Two-sided bounds on the three lowest P° levels of charges −3, −1, +4 with masses 1, 4, ∞

Particles 1, 2 and 3 have charges −3, −1, +4 and masses 1, 4, ∞, and move in continuous space. With ħ = 1,
H = p₁²/2 + p₂²/8 − 12/r₁ − 4/r₂ + 3/r₁₂,
where r₁ and r₂ are measured from particle 3.
The P° sector has L = 1 and odd parity. Its continuum starts at E∞ = −72, the 1s energy of the pair (1, 3). Enclose its lowest levels E₁ ≤ E₂ ≤ E₃, relative to the binding energies Bₖ = E∞ − Eₖ.

Bounds and the final ranges are rounded outwards (lower ends down, upper ends up). Gaps, shortfalls and percentages in the text come from the printed numbers, unless stated otherwise.

Dropping the repulsion. Removing the positive term 3/r₁₂ lowers every level and leaves the hydrogenic energies −72/n₁² − 32/n₂², of which those with both particles above 1s lie in the continuum. So E₁ ≥ −80.0000 (1s2p), E₂ ≥ −75.5556 (1s3p), E₃ ≥ −74.0000 (1s4p) and E₄ ≥ −73.2800 (1s5p). Particle 1's orbital is named first. The radial functions begin 1s ∝ exp(−12r₁), 2p ∝ r₂ exp(−8r₂), 3p ∝ r₂(1 − (8/3)r₂) exp(−(16/3)r₂), 4p ∝ r₂(1 − 4r₂ + 3.2r₂²) exp(−4r₂) and 5p ∝ r₂(1 − 4.8r₂ + 6.144r₂² − 2.18r₂³) exp(−3.2r₂).

Bazley's projection. Part of the repulsion can be put back: summed over the lowest j of these states, Cauchy–Schwarz gives 1/r₁₂ ≥ Σ |m⟩(D⁻¹)ₘₙ⟨n| with Dₘₙ = ⟨m|r₁₂|n⟩. For 1s2p, 1s3p, 1s4p and 1s5p,
D ≈ [0.339, −0.104, −0.0428, −0.0256; −0.104, 0.793, −0.232, −0.0941; −0.0428, −0.232, 1.44, −0.396; −0.0256, −0.0941, −0.396, 2.29],
3D⁻¹ ≈ [9.38, 1.43, 0.582, 0.264; 1.43, 4.25, 0.819, 0.332; 0.582, 0.819, 2.36, 0.447; 0.264, 0.332, 0.447, 1.40],
whose diagonal keeps 83%, 83%, 81% and 74% of their mean repulsions 11.3, 5.13, 2.91 and 1.88. Adding such a matrix, unrounded, to the j energies and diagonalizing gives the bounds below, for some of the j tried. States left out keep their energies, and are named in brackets where they set a bound.
j | up to | E₁ ≥ | E₂ ≥ | E₃ ≥ | E₄ ≥
1 | 1s2p | −75.5556 (1s3p) | −74.0000 (1s4p) | −73.2800 (1s5p) | −72.8889 (1s6p)
2 | 1s3p | −74.0000 (1s4p) | −73.2800 (1s5p) | −72.8889 (1s6p) | −72.6531 (1s7p)
3 | 1s4p | −73.2800 (1s5p) | −72.8889 (1s6p) | −72.6531 (1s7p) | −72.5686
4 | 1s5p | −72.8889 (1s6p) | −72.6531 (1s7p) | −72.5708 | −72.5000 (1s8p)
5 | 1s6p | −72.6531 (1s7p) | −72.5708 | −72.5000 (1s8p) | −72.3951 (1s9p)
13 | 1s14p | −72.5708 | −72.2422 | −72.1423 (1s15p) | −72.1333
14 | 1s15p | −72.5708 | −72.2422 | −72.1333 | −72.1250 (1s16p)
16 | 1s17p | −72.5708 | −72.2422 | −72.1333 | −72.0988 (1s18p)
17 | 1s18p | −72.5708 | −72.2422 | −72.1333 | −72.0887 (1s19p)
18 | 1s19p | −72.5708 | −72.2422 | −72.1333 | −72.0842
21 | 1s22p | −72.5708 | −72.2422 | −72.1333 | −72.0842

Temple and Lehmann. Take the bound on E₄ as ρ = −72.0842. No level lies between E₃ and ρ, so (H − E₃)(H + 72.0842) ≥ 0. Any ψ with ⟨H⟩ < −72.0842 and variance σ² then gives E₃ ≥ ⟨H⟩ − σ²/(−72.0842 − ⟨H⟩). Temple's bound uses the third Rayleigh–Ritz function, and Lehmann's the function that maximizes the right-hand side, among
ψ = [w₂P(Ω) + w₁P(Ω − 2)] exp(−12r₁ − 0.92r₂) + [w₂P(Ω − 1) + w₁P(Ω − 2)] exp(−14r₁ − 14r₂),
where wⱼ = xⱼ + iyⱼ, and each P(n) is any polynomial of degree n in r₁, r₂, r₁₂ (absent for n < 0). For φ = w₂ exp(−12r₁ − 0.92r₂), with θᵢ the angle at particle i,
Hφ/φ ≈ −72.1058 − 3.54/r₂ + 3/r₁₂,
[H, r₁₂]φ/φ ≈ −1.5/r₁₂ + 12 cos θ₁ + 0.23 cos θ₂ + 0.25w₁/(w₂r₁₂),
so a factor 1 + 2.4r₁₂ cancels φ's pole at r₁₂ = 0. The table gives the Ritz upper bound, that function's variance, the two lower bounds, and the gap from Lehmann to Ritz.
Ω | terms | Ritz | σ² | Temple | Lehmann | gap/B₃ | seconds
1 | 5 | −55.06 | 1350 | – | – | – | 0.01
2 | 16 | −72.1239 | 0.0365 | −73.05 | −72.184 | 0.48 | 0.03
3 | 38 | −72.1261 | 0.0277 | −72.79 | −72.145 | 0.15 | 0.08
4 | 75 | −72.1263 | 0.00979 | −72.36 | −72.1332 | 0.055 | 0.2
5 | 131 | −72.1264 | 0.00279 | −72.193 | −72.1321 | 0.045 | 0.7
6 | 210 | −72.1264 | 6.63e-4 | −72.143 | −72.1299 | 0.028 | 2
Up to Ω = 1 the Ritz value exceeds −72.0842, so no lower bound is given. Interval arithmetic certifies −72.1299 ≤ E₃ ≤ −72.1264, and the upper bound gives the scale B₃ ≈ 0.1264.

A certificate of 10 terms:
ψ = (1 − 4.2r₂ − 0.032r₁₂ + 3.1r₂² + 0.025r₂r₁₂ − 0.55r₂³ − 0.004r₂²r₁₂) w₂ exp(−12r₁ − 0.92r₂) + (−1.5 − 65r₂² − 49r₁r₂) w₂ exp(−14r₁ − 14r₂)
has ⟨H⟩ ≈ −72.1161 and σ² ≈ 9.32e-4. Subtracting 9.32e-4/0.0319 gives E₃ ≥ −72.146, which is 0.16 B₃ short of the upper bound. Refitting without each term in turn, with unrounded coefficients, multiplies the shortfall by 1.1, 1.5, 1.0, 2.2, 1.1, 3.3, 1.1, 1.0, 1.0, 1.0. With so few terms the bound is still weaker than Bazley's −72.1333.

What mattered for E₃. With the space at Ω = 4 restricted in one way at a time, the unrounded bounds lie this far from the unrounded Ritz value at Ω = 6, in units of B₃:
restriction | terms | Ritz above | Lehmann below
full space | 75 | 4.3e-4 | 0.053
without exp(−14r₁ − 14r₂) | 45 | 0.0053 | 0.056
no r₁₂ in P | 37 | 0.0043 | 0.066
even powers of r₁₂ in P | 49 | 0.0014 | 0.059
P linear in r₁₂ | 59 | 5.2e-4 | 0.054
P quadratic in r₁₂ | 70 | 4.4e-4 | 0.053
only the factor w₂ | 55 | 5.5e-4 | 0.054
exact cusps for each factor and exponential | 46 | 0.11 | 0.060

Level 2. The lower bound on E₃ now serves as ρ = −72.1299, with
ψ = [w₂P(Ω) + w₁P(Ω − 2)] exp(−12r₁ − 1.2r₂) + [w₂P(Ω − 1) + w₁P(Ω − 2)] exp(−14r₁ − 14r₂). Its first term has Hφ/φ ≈ −72.18 − 3.4/r₂ + 3/r₁₂.
Ω | terms | Ritz | σ² | Temple | Lehmann | gap/B₂ | seconds
1 | 5 | −72.219 | 0.121 | −73.6 | −72.39 | 0.76 | 0.01
2 | 16 | −72.224 | 0.125 | −73.6 | −72.266 | 0.19 | 0.03
3 | 38 | −72.225 | 0.0549 | −72.81 | −72.236 | 0.049 | 0.09
4 | 75 | −72.2254 | 0.0151 | −72.39 | −72.2330 | 0.034 | 0.2
5 | 131 | −72.2254 | 0.00337 | −72.261 | −72.2309 | 0.024 | 0.8
6 | 210 | −72.22548 | 6.08e-4 | −72.2319 | −72.2276 | 0.0094 | 3
At Ω = 2, by the unrounded values, Lehmann gives up about 0.031 in ⟨H⟩ to cut σ² from 0.125 to 0.00459. So −72.2276 ≤ E₂ ≤ −72.22548, and the upper bound gives the scale B₂ ≈ 0.2255.

A certificate of 9 terms:
ψ = (r₂ − 0.24r₁₂ − 13r₂² + 1.5r₁r₂ − 1.5r₁r₁₂ + 0.058r₁₂² + 5.9r₂³ − 0.71r₁r₂² + 0.71r₁r₂r₁₂) w₂ exp(−12r₁ − 1.2r₂)
has ⟨H⟩ ≈ −72.1655 and σ² ≈ 0.00250. Subtracting 0.00250/0.0356 gives E₂ ≥ −72.236, which is 0.047 B₂ short of the upper bound. Refitted without each term in turn, the shortfall grows by factors of 1.0, 1.1, 1.6, 1.1, 1.1, 1.2, 4.2, 1.2, 1.2.

Where the slack in E₂ is. By quadrature, each range of the larger distance holds these shares of the Ritz function's probability and variance:
max(r₁, r₂) | probability at Ω = 4 | σ² at Ω = 2 | σ² at Ω = 4
below 0.04 | < 0.1% | 0.8% | 3.6%
0.04 to 0.4 | 1.0% | 73.6% | 63.9%
0.4 to 3 | 45.4% | 22.6% | 25.1%
3 to 8 | 53.6% | 3.0% | 6.0%
above 8 | < 0.1% | < 0.1% | 1.4%

Level 1. The lower bound on E₂, rounded down, now serves as ρ = −72.228, with
ψ = [w₂P(Ω) + w₁P(Ω − 2)] exp(−12r₁ − 4.1r₂) + [w₂P(Ω − 1) + w₁P(Ω − 2)] exp(−14r₁ − 14r₂). Its first term has Hφ/φ ≈ −74.101 − 1.95/r₂ + 3/r₁₂.
Ω | terms | Ritz | σ² | Temple | Lehmann | gap/B₁ | seconds
0 | 1 | −72.01 | 7.50 | – | – | – | 0.01
1 | 5 | −72.413 | 1.85 | −82.5 | −76.6 | 8.2 | 0.01
2 | 16 | −72.491 | 0.508 | −74.5 | −72.90 | 0.80 | 0.05
3 | 38 | −72.506 | 0.1155 | −72.93 | −72.569 | 0.12 | 0.1
4 | 75 | −72.5095 | 0.02182 | −72.588 | −72.5172 | 0.015 | 0.3
5 | 131 | −72.51000 | 0.00339 | −72.523 | −72.51086 | 0.0017 | 0.9
6 | 210 | −72.51005 | 4.67e-4 | −72.5118 | −72.51017 | 2.4e-4 | 3
Up to Ω = 0 the Ritz value exceeds −72.228, so no lower bound is given. At Ω = 2, by the unrounded values, Lehmann gives up about 0.014 in ⟨H⟩ to cut σ² from 0.508 to 0.104. So −72.51017 ≤ E₁ ≤ −72.51005, and the upper bound gives the scale B₁ ≈ 0.5101.

A certificate of 8 terms:
ψ = (r₂ − 1.2r₂² − 0.3r₁r₂ + 0.3r₁r₁₂ + 1.7r₂³) w₂ exp(−12r₁ − 4.1r₂) + (0.23 + 4r₂r₁₂ + 3.9r₁r₁₂) w₂ exp(−14r₁ − 14r₂)
has ⟨H⟩ ≈ −72.490 and σ² ≈ 0.0791. Subtracting 0.0791/0.262 gives E₁ ≥ −72.80, which is 0.57 B₁ short of the upper bound. Refitted without each term in turn, the shortfall grows by factors of 2.8, 1.4, 2.2, 2.2, 2.8, 1.5, 1.6, 1.6. With so few terms the bound is still weaker than Bazley's −72.5708.

Uncertified moments of three trial functions for E₁, where a cusp is the mean logarithmic slope of ψ at contact:
function | Ritz, Ω = 2 | Lehmann, Ω = 2 | Ritz, Ω = 6
⟨r₁⟩ | 0.1251 | 0.1250 | 0.1251
⟨r₂⟩ | 1.062 | 1.063 | 1.216
⟨r₁₂⟩ | 1.071 | 1.072 | 1.224
⟨1/r₁₂⟩ | 1.131 | 1.092 | 1.033
cusp in r₁ (Kato's value: −12) | −11.99 | −12.00 | −12.00

Bazley's slack. At j = 21, with an eigenvector of about 0.772 1s3p − 0.447 1s2p − 0.444 1s4p + 0.087 1s5p + …, the bound E₁ ≥ −72.5708 falls short of the best upper bound by 0.12 B₁. By the unrounded bounds, adding the single state 2s2p recovers 3.9% of the shortfall, 2p2s 9.3%, 2s3p 0.038%, 2p3s 3.1%, 2p3d 22% and 3s2p 0.32%. These gains needn't add, and these states together recover 35%.

What follows. Far out, particle 2 feels −1/r and has reduced mass 4, so B = 2/ν² defines an effective quantum number ν. The last 3 columns show how far each lower bound falls short of the best upper one, divided by that level's scale.
k | Bₖ | ν | no repulsion | Bazley | Lehmann
1 | 0.51005 to 0.51017 | 1.979 to 1.981 | 15 | 0.12 | 2.4e-4
2 | 0.22548 to 0.22760 | 2.96 to 2.98 | 15 | 0.074 | 0.0094
3 | 0.1264 to 0.1299 | 3.92 to 3.98 | 15 | 0.055 | 0.028